A one-dimensional cluster A₂BC with contact forces

The real line holds two bosons A of mass 3, one particle B of mass 1 and one particle C of mass 2. H = Σpᵢ²/2mᵢ + Σgᵢⱼδ(xᵢ − xⱼ) over six pairs (ħ = 1), where g(AA) = −1, g(AB) = −2, g(AC) = −2 and g(BC) = −4. Is A₂BC stable, and where is the bottom E of its spectrum?

Decimal bounds, including those on the margin of stability, are rounded outwards (lower ones down, upper ones up). Percentages come from the printed bounds.

A pair of reduced mass μ has the cusp exp(−κ|x|), with κ = −μg: κ(AA) = 1 × 3/2 = 3/2, κ(AB) = 2 × 3/4 = 3/2, κ(AC) = 2 × 6/5 = 12/5 and κ(BC) = 4 × 2/3 = 8/3. So A₂ is bound at −½ × 3/2 × 1 = −3/4, AB is bound at −½ × 3/2 × 2 = −3/2, AC is bound at −½ × 12/5 × 2 = −12/5 and BC is bound at −½ × 8/3 × 4 = −16/3.

Hall–Post: the internal kinetic energy is the sum of the pairs' relative ones with weights (mᵢ + mⱼ)/9, and each weight divides that pair's energy. That gives E ≥ −(3/4)/(2/3) − 2 × (3/2)/(4/9) − 2 × (12/5)/(5/9) − (16/3)/(1/3) = −6503/200 = −32.5150.

Barta: E is at least the least Hψ/ψ of any positive ψ. The product ψ of the six cusps cancels every δ, and decays in each gap at the rate a = Σκ of the pairs spanning it. With vᵢ = −∂ᵢ ln ψ/mᵢ, the six orderings up to reflection have
ordering | a | v | Hψ/ψ = −Σ½mv² | probability
AABC | 27/5, 39/5, 112/15 | −9/5, −4/5, 1/3, 56/15 | −243/50 − 24/25 − 1/18 − 3136/225 = −1486/75 | 0.1467
AACB | 27/5, 39/5, 17/3 | −9/5, −4/5, 16/15, 17/3 | −243/50 − 24/25 − 256/225 − 289/18 = −1726/75 | 0.1933
ABAC | 27/5, 121/15, 112/15 | −9/5, −8/3, 1/5, 56/15 | −243/50 − 32/9 − 3/50 − 3136/225 = −1681/75 | 0.1418
ABCA | 27/5, 121/15, 27/5 | −9/5, −8/3, 4/3, 9/5 | −243/50 − 32/9 − 16/9 − 243/50 = −1129/75 | 0.1961
ACAB | 27/5, 121/15, 17/3 | −9/5, −4/3, 4/5, 17/3 | −243/50 − 16/9 − 24/25 − 289/18 = −1774/75 | 0.1869
BAAC | 17/3, 121/15, 112/15 | −17/3, −4/5, 1/5, 56/15 | −289/18 − 24/25 − 3/50 − 3136/225 = −2326/75 | 0.1352
The least value, in BAAC, proves E ≥ −2326/75 ≥ −31.0134. The probabilities go as 1/Πa, and averaging with their unrounded values gives E ≤ −22.0986.

The v need not be a gradient. Squaring ∂ᵢ + mᵢvᵢ proves E ≥ −max Σ½mv² whenever the separation speeds of two neighbours, before and after their exchange, add up to at least −2g: 2 for AA, 4 for AB, 4 for AC and 8 for BC. The optimum rounds to this, with v reversed and negated in mirror images.
ordering | v | Σ½mv²
AABC | −1.9, −0.9, 0.4, 3.98 | 22.5504
AACB | −1.8, −0.8, 1.14, 5.56 | 22.5764
ABAC | −2.18, −2.18, 0.52, 3.56 | 22.584
ABCA | −2.43, −2.6, 1.4, 2.36 | 22.55175
ACAB | −2.07, −1.04, 1.02, 5.19 | 22.5376
BAAC | −4.77, −0.77, 0.23, 3.2 | 22.58515
In AACB, for instance, AA has 2 × 1 = 2, AC has 1.94 + 2.06 = 4 with ACAB and CB has 4.42 + 3.58 = 8 with AABC. Hence E ≥ −22.58515.

For an upper bound, let the rate in a gap depend freely on the two groups that it separates: a = 6 for A–ABC, 5.3 for B–A₂C, 7.3 for C–A₂B, 7.9 for A₂–BC and 8.4 for AB–AC.
ordering | probability, rounded to sum to 1 | v | Σ½mv² | contacts Σga
AABC | 0.1466 | −2, −19/30, 0.6, 3.65 | 20.10 | −6 − 15.8 − 29.2 = −51
AACB | 0.2019 | −2, −19/30, 1.3, 5.3 | 22.34 | −6 − 15.8 − 21.2 = −43
ABAC | 0.1378 | −2, −2.4, 11/30, 3.65 | 22.40 | −12 − 16.8 − 14.6 = −43.4
ABCA | 0.1677 | −2, −2.4, 1.2, 2 | 16.32 | −12 − 33.6 − 12 = −57.6
ACAB | 0.1899 | −2, −1.2, 31/30, 5.3 | 23.09 | −12 − 16.8 − 10.6 = −39.4
BAAC | 0.1561 | −5.3, −31/30, 11/30, 3.65 | 29.17 | −10.6 − 8.4 − 14.6 = −33.6
The unrounded entries give E ≤ −22.3074, and sums of 3, 8 and 24 such functions, with identical particles told apart and then symmetrized, give −22.3427, −22.3891 and −22.4049 (1.3 s).

Against E ≤ −22.4049, relative gaps are 45% for Hall–Post, 38% for Barta and 0.71% for the unrounded v, whose bound is −22.5645 (20 ms). Uncertified, the optimum's multipliers (and the trial state) give probability 0.204 (0.200) to AACB, 0.193 (0.191) to ACAB and 0.187 (0.169) to BAAC, the trial state's three likeliest orderings, while ⟨δ⟩ is 3.24 (3.35) for AA, 3.08 (3.03) for AB, 3.77 (3.76) for AC and 3.62 (3.58) for BC.

The same bound on the fragments gives thresholds of at least −12.0532 for A + ABC, at least −7.2546 for B + A₂C, −73/12 for A₂ + BC, at least −5.1208 for C + A₂B and −39/10 for AB + AC. So A₂BC is stable, by at least 10.3517, or about 46% of |E|.